Anticommutation bounds for Ising bonds with mixed axes in a field on a strip of 6 edge-sharing triangles

With Pauli matrices X, Y, Z on 8 sites, H is the sum of
−2XᵢXⱼ on i–j = 1–3, 2–3, 2–4, 5–7, 6–7, 6–8
−ZᵢZⱼ on i–j = 3–4, 3–5, 4–6, 5–6
−YᵢYⱼ on i–j = 1–2, 4–5, 7–8
−Zᵢ on every site
Bound its lowest eigenvalue E₀.

Bounds, including those on the stars' eigenvalues, are rounded outwards (lower ones down, upper ones up). Percentages come from the printed bounds.

The 21 terms alone give E₀ ≥ −6×2 − 15×1 = −27. If strings P anticommute in pairs, (Σ cP)² = Σ c². Split H into such groups, and add up their minima:
  −2X₁X₃ − Y₁Y₂ − Z₁ ≥ −√6
  −2X₂X₃ − Z₃Z₄ ≥ −√5
  −2X₂X₄ − Z₄ ≥ −√5
  −2X₅X₇ − Z₅Z₆ − Y₄Y₅ ≥ −√6
  −2X₆X₇ − Z₄Z₆ ≥ −√5
  −2X₆X₈ − Y₇Y₈ − Z₈ ≥ −√6
  the 6 terms left, one by one, ≥ −6
So E₀ ≥ −3×√6 − 3×√5 − 6×1 ≥ −20.057.

Halving some terms between two groups does better:
  −X₁X₃ − Z₃Z₄ ≥ −√2
  −X₁X₃ − 0.5Y₁Y₂ − Z₁ ≥ −1.5
  −X₂X₃ − Z₃Z₅ ≥ −√2
  −X₂X₃ − Z₃ ≥ −√2
  −X₂X₄ − 0.5Y₁Y₂ − Z₂ ≥ −1.5
  −X₂X₄ − Z₄ ≥ −√2
  −X₅X₇ − Z₅Z₆ − 0.5Y₄Y₅ ≥ −1.5
  −X₅X₇ − 0.5Y₄Y₅ − Z₅ ≥ −1.5
  −X₆X₇ − 0.5Y₇Y₈ − Z₇ ≥ −1.5
  −X₆X₇ − Z₆ ≥ −√2
  −X₆X₈ − Z₄Z₆ ≥ −√2
  −X₆X₈ − 0.5Y₇Y₈ − Z₈ ≥ −1.5
So E₀ ≥ −6×√2 − 6×1.5 ≥ −17.486.

Or split H into stars, each with the field on a site and half of each of its bonds. Their lowest eigenvalues are at least −1.5 for {1,8}, −2.292 for {2,4,5,7} and −2.829 for {3,6}, so E₀ ≥ −17.826.

From above, take a stabilizer state with Z₁ = Z₂ = Z₃ = Z₄ = Z₅ = Z₆ = Z₇ = Z₈ = +1. Then Z₃Z₄ = Z₃·Z₄ = +1, Z₃Z₅ = Z₃·Z₅ = +1, Z₄Z₆ = Z₄·Z₆ = +1 and Z₅Z₆ = Z₅·Z₆ = +1. The other 9 terms average 0, as each anticommutes with one of these (X₁X₃ with Z₁, X₂X₃ with Z₂, X₂X₄ with Z₂, X₅X₇ with Z₅, X₆X₇ with Z₆, X₆X₈ with Z₆, Y₁Y₂ with Z₁, Y₄Y₅ with Z₄, …). So E₀ ≤ −12×1 = −12.

Diagonalization certifies −15.30141 ≤ E₀ ≤ −15.30140. Relative to that upper bound, the groups are 14% off, the stars 16% and the stabilizer state 22%. A moment bound minimizes ⟨H⟩ requiring only ⟨O†O⟩ ≥ 0, for O in the span of 1 and:
  the 24 single Paulis (52 moments after symmetry): E₀ ≥ −19.219, 26% off
  the 21 terms, knowing only which anticommute (Lovász): E₀ ≥ −17.394, 14% off
  the terms, with their true products (89 moments): E₀ ≥ −16.907, 10% off
  + all strings on a site or bond (687 moments, 0.5 s): E₀ ≥ −15.312, 0.069% off
  + products of touching terms (841 moments, 0.6 s): E₀ ≥ −15.3054, 0.026% off
  + products of any two terms (1724 moments, 8 s): E₀ ≥ −15.30141, <0.001% off

Uncertified means of each type of term:
term | Lovász | last relaxation | a ground state
XX | 0.690 | 0.556 | 0.556
ZZ | 0.717 | 0.579 | 0.579
YY | 0.270 | 0.095 | 0.095
Z | 0.679 | 0.753 | 0.753